Cutting planes from counting electrons and coupling spins: 5 electrons in 6 orbitals of H₂B···H···SiH₃ with H1 1.86 Å from B and 1.50 Å from Si

The reacting complex H₂B···H···SiH₃, with H1 1.86 Å from B and 1.50 Å from Si, in a straight line. Bond lengths in Å: Si–H6 1.46. We keep 5 electrons in 6 localized ROHF/6-31G* orbitals of the doublet, and freeze the other 20. Filled in the mean field: 1 = σ(H1–Si), 2 = σ(Si–H6). Half filled: 3 = sp(B). Empty: 4 = p(B), 5 = σ*(Si–H6), 6 = σ*(H1–Si).

H = Σ h_pq E_pq + ½ Σ (pq|rs)(E_pq E_rs − δ_qr E_ps), where E_pq = a_p†a_q + b_p†b_q, and a and b annihilate up and down electrons. Our bounds are for this finite model, defined by these rounded integrals, with h_pq = h_qp, (pq|rs) = (qp|rs) = (rs|pq) and all others zero. Repulsion integrals under 8 were replaced by their mean field. All energies are in millihartree.
h11 = −1965, h22 = −1836, h33 = −1266, h44 = −1014, h55 = −1176, h66 = −1217, h12 = −59, h13 = 65, h15 = −49, h16 = −105, h23 = 23, h25 = −6, h26 = 74, h35 = 31, h36 = −112, h56 = 64
(11|11) = 567, (11|22) = 263, (11|33) = 327, (11|44) = 240, (11|55) = 287, (11|66) = 495, (22|22) = 588, (22|33) = 173, (22|44) = 133, (22|55) = 489, (22|66) = 281, (33|33) = 467, (33|44) = 411, (33|55) = 183, (33|66) = 301, (44|44) = 481, (44|55) = 141, (44|66) = 227, (55|55) = 458, (55|66) = 295, (66|66) = 476
(13|13) = 44, (15|15) = 14, (16|16) = 116, (25|25) = 114, (26|26) = 14, (34|34) = 39, (36|36) = 34, (56|56) = 18
(11|13) = −47, (11|16) = 111, (11|23) = −12, (11|25) = 38, (11|26) = −31, (11|36) = 20, (11|56) = −14, (22|13) = −39, (22|15) = 28, (22|16) = −31, (22|23) = 15, (22|25) = −86, (22|35) = −19, (22|36) = 43, (22|56) = −30, (33|13) = 60, (33|16) = 41, (33|23) = −14, (33|25) = 16, (33|26) = −12, (33|36) = −62, (33|56) = −8, (44|13) = 59, (44|16) = 26, (44|23) = −12, (44|25) = 9, (44|36) = −70, (55|13) = −43, (55|15) = 15, (55|16) = −29, (55|23) = 11, (55|25) = −66, (55|35) = −12, (55|36) = 44, (55|56) = −16, (66|13) = −35, (66|16) = 104, (66|25) = 36, (66|26) = −23, (66|36) = 19, (66|56) = −9
(12|25) = 8, (13|16) = 13, (13|25) = −9, (13|36) = −30, (14|34) = 10, (15|56) = −13, (16|36) = −18, (23|25) = −9, (25|26) = −13, (25|35) = 8, (25|56) = 10, (26|56) = 10, (34|46) = −12, (35|56) = 8

How far can a lower bound on the energy E of the lowest doublet be raised by linear inequalities that can be derived by hand, with no new matrix conditions? The variational 2-RDM (two-electron reduced density matrix) lower bound, or bootstrap, is a semidefinite program. Its unknowns are the one- and two-body moments (expectation values), and it minimizes ⟨H⟩ under conditions that the true state meets. The moments that it finds, the minimizer, need not be those of any state. They can be taken real, and averaged over spin rotations and the changes of orbitals' signs that leave H unchanged. For an open shell, averaging over rotations makes the program smaller but the bound weaker. We start with the sum rules ⟨N⟩ = 5, ⟨E_pq N⟩ = 5⟨E_pq⟩ and ⟨S²⟩ = ¾, and with ⟨O†O⟩ ≥ 0 for every O that removes two electrons (the P condition), adds two (Q) or moves one (G). At each step we try several further conditions, and keep the cheapest that gains at least three quarters as much as the best.

For orbital 1, say, n1 = E11, m1 = 2 − n1, q1 = n1 − 1, S1 is its spin, and z1, s1 and d1 project on zero, single and double occupation. A configuration lists the number of electrons in each orbital. The upper bound comes from a truncated configuration-interaction (CI) trial state, here CISD (up to two electrons moved from 221000), at −5728.492. Its main configurations, with their weights rounded down, are 221000 98.0%, 201020 0.76%, 021002 0.69%, 121001 0.37%, 120002 0.03%, 120200 0.02%. We build several such states with the help of full CI, which is affordable here, and pick one with a small error. Full CI also guides the search, by showing how much is left to gain. Numbers are computed in floating point unless they are called proved. Proved bounds are rounded outwards. Unproved energies and gains can be off by 1 in their last digit, as we round them so that they add up. Working uses the printed numbers, an expectation value given without working uses the unrounded moments, and a 0 may be a small number rounded.

Step 1. P, Q and G give −5731.121, which leaves a gap of 2.629. We show a few of the moments, rounded, in units of 10⁻⁴. We mostly pick ones that differ a lot from the trial state's, or that a test below depends on.
moment | meaning | trial state | minimizer
d5 | σ*(Si–H6) doubly occupied | 78 | 90
s3 | sp(B) singly occupied | 9988 | 9920
m1m2 | holes in σ(H1–Si) times holes in σ(Si–H6) | 2 | 142
m1n6 | holes in σ(H1–Si) times electrons in σ*(H1–Si) | 327 | 411
S1·S3 | spin correlation of σ(H1–Si) and sp(B) | −19 | −47
S3·S5 | spin correlation of sp(B) and σ*(Si–H6) | 0 | 35
E61² | a pair from σ(H1–Si) to σ*(H1–Si) | −1651 | −1802
Against the trial state, the minimizer changes the terms of H that move no electrons by +5.21. Among the others, it saves most on moving a pair from σ(H1–Si) to σ*(H1–Si) (−1.75), then an electron from σ(H1–Si) to σ*(H1–Si) (−1.67), then a pair from σ(Si–H6) to σ*(Si–H6) (−1.00).

To find the numbered tests, we scan thousands of simple inequalities at the minimizer, and pick a few that it breaks, favouring short ones with a large estimated gain. For contrast, we sometimes add one that it meets.

(1) The spin of sp(B) can couple to σ*(Si–H6) only while that holds one electron, and S3·S5 is −¾ in a singlet and ¼ in a triplet. So S3·S5 ≤ ¼ s5.
⟨¼ s5 − S3·S5⟩ = ¼(5) − 35 ≈ −34, which is impossible. The trial state gives 0.9.

(2) An odd number of electrons in σ(H1–Si), sp(B) and σ*(H1–Si) leaves a net spin. With Y = m1 − q3 − n6 and T = S1 + S3 + S6, Y + 2Tz is odd, so its square is at least 1, and averaging over rotations gives 3Y² + 4T² ≥ 3.
⟨Y²⟩ = ⟨1 + m1 + n6 + 2 z1 − s3 + 2 d6 − 2 m1q3 − 2 m1n6 + 2 q3n6⟩ = 10000 + 221 + 214 + 2(104) − 9920 + 2(102) − 2(−13) − 2(411) + 2(−31) = 69
⟨T²⟩ = ⟨¾ s1 + ¾ s3 + ¾ s6 + 2 S1·S3 + 2 S1·S6 + 2 S3·S6⟩ = ¾(13) + ¾(9920) + ¾(10) + 2(−47) + 2(2) + 2(−27) ≈ 7313
⟨3Y² + 4T² − 3⟩ = 3(69) + 4(7313) − 30000 = −541, which is impossible. The trial state gives 49.

(3) Let T = S1 + S3 + S6, the spin of σ(H1–Si), sp(B) and σ*(H1–Si), and R = S − T. They must couple to spin ½, so T·S = ½(S² + T² − R²) is 0 if T² = 0, and otherwise has these ranges: T² = ¾, −¼ to ¾; T² = 2, −½ to 1; T² = 15/4, −¾ to 5/4. So T² − T·S ≥ 0.
⟨T·R⟩ = ⟨S1·S2 + S1·S4 + S1·S5 + S2·S3 + S3·S4 + S3·S5 + S2·S6 + S4·S6 + S5·S6⟩ = 0 + 7 + 1 + 26 + 0 + 35 + (−1) + 2 + 3 = 73
With T·S = T² + T·R, ⟨T² − T·S⟩ = ⟨−T·R⟩ = −73, which is impossible. The trial state gives 1.8.

(4) Let F be the part of H on σ(Si–H6), sp(B) and σ*(Si–H6), with the mean field of electrons outside (2 in orbital 1), which makes h22 = −1310, h33 = −656, h55 = −616, h23 = −1, h25 = 70 and h35 = 31.
Diagonalizing it for each number of electrons and spin that can occur there, and rounding down to eighths, shows that F is at least: (0, 0) 0, (1, ½) −1317.125, (2, 0) −2044.875, (2, 1) −1805.125, (3, ½) −2352.375, (3, 3/2) −1851, (4, 0) −2195.625, (4, 1) −1919, (5, ½) −1575.5, (6, 0) −499.
With X = n2 + n3 + n5 − 3 and T = S2 + S3 + S5, it follows that F ≥ L = −2477.625 − 159 X + 179 X² + 167 T². This is a subsystem constraint.
As plain numbers, the minimizer has ⟨F⟩ = −2348.81, ⟨X⟩ = −0.005, ⟨X²⟩ = 0.0078 and ⟨T²⟩ = 0.7568, so ⟨F − L⟩ = −2348.81 + 2477.625 + 159(−0.005) − 179(0.0078) − 167(0.7568) ≈ 0.24, so it holds. The trial state gives 0.73.

A condition's cost is its number of Lagrange multipliers: one for an equation or inequality, and r(r + 1)/2 for each spin block with r rows, which makes 2034 for P, Q and G. Its gain is the rise in the bound when we add it and solve again.
condition | cost | gain
(1) alone | 1 | 0.084
(2) alone | 1 | 0.181
(3) alone | 1 | 0.213
(3) for every choice of orbitals | 10 | 0.231
(2) for every choice of orbitals | 20 | 0.200
(1) for every choice of orbitals | 30 | 0.172
We keep (3) alone, and the gap falls to 2.416.

Step 2.
moment | meaning | trial state | minimizer
n4 | electrons in p(B) | 4 | 60
z2 | σ(Si–H6) empty | 79 | 92
m2n6 | holes in σ(Si–H6) times electrons in σ*(H1–Si) | 6 | 123
S3·S5 | spin correlation of sp(B) and σ*(Si–H6) | 0 | 17
E61² | a pair from σ(H1–Si) to σ*(H1–Si) | −1651 | −1838

(5) W = S2·S3 − 2 S2·S4 vanishes unless σ(Si–H6) has an unpaired electron. If only orbital 3 has one too, W ≥ −¾, and if only 4 has, W ≥ −½. If both have, W is −¼ in the quartet and ¼ ± ½√7 in the doublets. So, rounding down, W ≥ −(9/8) s2.
⟨(9/8) s2 + S2·S3 − 2 S2·S4⟩ = (9/8)(4) + (−18) − 2(6) = −25.5, which is impossible. The trial state gives 3.7.

(6) An odd number of electrons in σ(Si–H6), σ*(Si–H6) and σ*(H1–Si) leaves a net spin. With Y = m2 − n5 − n6 + 1 and T = S2 + S5 − S6, Y + 2Tz is odd, so 3Y² + 4T² ≥ 3.
⟨Y²⟩ = ⟨1 + 3 m2 − n5 − n6 + 2 z2 + 2 d5 + 2 d6 − 2 m2n5 − 2 m2n6 + 2 n5n6⟩ = 10000 + 3(187) − 182 − 213 + 2(92) + 2(89) + 2(98) − 2(358) − 2(123) + 2(92) = 9946
⟨T²⟩ = ⟨¾ s2 + ¾ s5 + ¾ s6 + 2 S2·S5 − 2 S2·S6 − 2 S5·S6⟩ = ¾(4) + ¾(5) + ¾(17) + 2(−1) − 2(−1) − 2(3) = 13.5
⟨3Y² + 4T² − 3⟩ = 3(9946) + 4(13.5) − 30000 = −108, which is impossible. The trial state gives 36. Mixing in 108/144 ≈ 75% of the trial state would repair it, so alone it can close at most that much of the gap.

(7) While σ*(Si–H6) holds one electron, the other orbitals have spin 0 or 1, to make ½ in all. Then S5·S = ½(S² + S5² − (S − S5)²) is ¾ or −¼. So S5·S ≤ ¾ s5.
⟨S5·S⟩ = ⟨¾ s5 + S1·S5 + S2·S5 + S3·S5 + S4·S5 + S5·S6⟩ = ¾(5) + 1 + (−1) + 17 + 1 + 3 = 24.75
⟨¾ s5 − S5·S⟩ = ¾(5) − 24.75 = −21, which is impossible. The trial state gives 2.2.

A triangle inequality says that the probabilities of an occupation pattern on three spin orbitals and of its opposite have a nonnegative sum.
condition | cost | gain
(5) alone | 1 | 0.010
(6) alone | 1 | 0.017
(7) alone | 1 | 0.009
(2) alone | 1 | 0.000
(7) for every choice of orbitals | 6 | 0.027
(2) for every choice of orbitals | 20 | 0.011
(6) for every choice of orbitals | 60 | 0.029
(5) for every choice of orbitals | 120 | 0.016
all triangle inequalities | 440 | 0.034
The last addition has cut the gain of (2) from 0.181 to 0.000. We keep (7) for every choice of orbitals, and the gap falls to 2.389.

Step 3.
moment | meaning | trial state | minimizer
m1m2 | holes in σ(H1–Si) times holes in σ(Si–H6) | 2 | 121
m2n5 | holes in σ(Si–H6) times electrons in σ*(Si–H6) | 314 | 357
m2n6 | holes in σ(Si–H6) times electrons in σ*(H1–Si) | 6 | 120
E31 | an electron from σ(H1–Si) to sp(B) | 134 | 231
E61² | a pair from σ(H1–Si) to σ*(H1–Si) | −1651 | −1840

(8) Let F be the part of H on σ(H1–Si), sp(B) and σ*(H1–Si), with the mean field of electrons outside (2 in orbital 2), which makes h11 = −1439, h33 = −920, h66 = −669, h13 = −13, h16 = −167 and h36 = −26.
Diagonalizing it for each number of electrons and spin that can occur there shows that F is at least: (0, 0) 0, (1, ½) −1474.25, (2, 0) −2348.375, (2, 1) −2088.75, (3, ½) −2633.75, (3, 3/2) −2099, (4, 0) −2498.625, (4, 1) −2164.375, (5, ½) −1734, (6, 0) −442.
With X = n1 + n3 + n6 − 3 and T = S1 + S3 + S6, it follows that F ≥ L = −2675.75 − 75 X + 252 X² + 56 T².
As plain numbers, the minimizer has ⟨F⟩ = −2632.69, ⟨X⟩ = −0.0046, ⟨X²⟩ = 0.0056 and ⟨T²⟩ = 0.7469, so ⟨F − L⟩ = −2632.69 + 2675.75 + 75(−0.0046) − 252(0.0056) − 56(0.7469) ≈ −0.52, which is impossible. The trial state gives 0.42. So alone it can close at most 0.52/0.94 ≈ 55% of the gap.

(9) An odd number of electrons in σ(H1–Si), σ(Si–H6) and σ*(Si–H6) leaves a net spin. With Y = m1 − m2 + n5 − 1 and T = S1 − S2 − S5, Y + 2Tz is odd, so 3Y² + 4T² ≥ 3.
⟨Y²⟩ = ⟨1 − m1 + 3 m2 − n5 + 2 z1 + 2 z2 + 2 d5 − 2 m1m2 + 2 m1n5 − 2 m2n5⟩ = 10000 − 219 + 3(186) − 182 + 2(103) + 2(92) + 2(88) − 2(121) + 2(90) − 2(357) = 9947
⟨T²⟩ = ⟨¾ s1 + ¾ s2 + ¾ s5 − 2 S1·S2 − 2 S1·S5 + 2 S2·S5⟩ = ¾(13) + ¾(3) + ¾(5) − 2(0) − 2(1) + 2(−1) = 11.75
⟨3Y² + 4T² − 3⟩ = 3(9947) + 4(11.75) − 30000 = −112, which is impossible. The trial state gives 69. So alone it can close at most 112/181 ≈ 62% of the gap.

condition | cost | gain
(8) alone | 1 | 0.058
(9) alone | 1 | 0.020
(9) for every choice of orbitals | 60 | 0.020
(6) for every choice of orbitals | 60 | 0.022
all triangle inequalities | 440 | 0.023
We keep (8) alone, and the gap falls to 2.331.

One more scan finds no promising inequality that differs much from the earlier tests, so we stop.

Erdahl's T1 condition is ⟨O†O + OO†⟩ ≥ 0 for any sum O of products of three annihilators. The three-body terms cancel. T2 is like T1, but for products of a creator followed by two annihilators. T2′ extends T2 by letting each of its two squares add its own single annihilators, on any of the same orbitals, to O.
These three additions cost 8, and close 11% of the gap. Leaving out each addition in turn would lose 0.038, 0.042 and 0.058. For comparison, P, Q and G would leave 0.782 with all of T1 at a cost of 2695, or 0.272 with all of T2′ at a cost of 30201. On top of all of T2′, our inequalities would add next to nothing.

For the member of the multiplet with Sz = S, which S₊ annihilates, instead of the average over rotations, P, Q and G alone would cost 5772 and leave an energy gap of 0.858.

For the conditions that we kept, the Lagrange multipliers write H as a constant plus terms with nonnegative expectation values (a sum-of-squares certificate, too long to print). Rounding them and the trial state, checking in exact arithmetic and rounding the result outwards proves −5730.824 ≤ E ≤ −5728.491.
Evaluating the certificate in the trial state shows where the remaining gap is, rounded so as to add up: 0.455 in P, 0.299 in Q, 1.470 in G, 0.007 in (3), 0.018 in (7) for every choice of orbitals and 0.082 in (8). Full CI gives −5728.741, so 0.249 of the gap is the trial state's own error.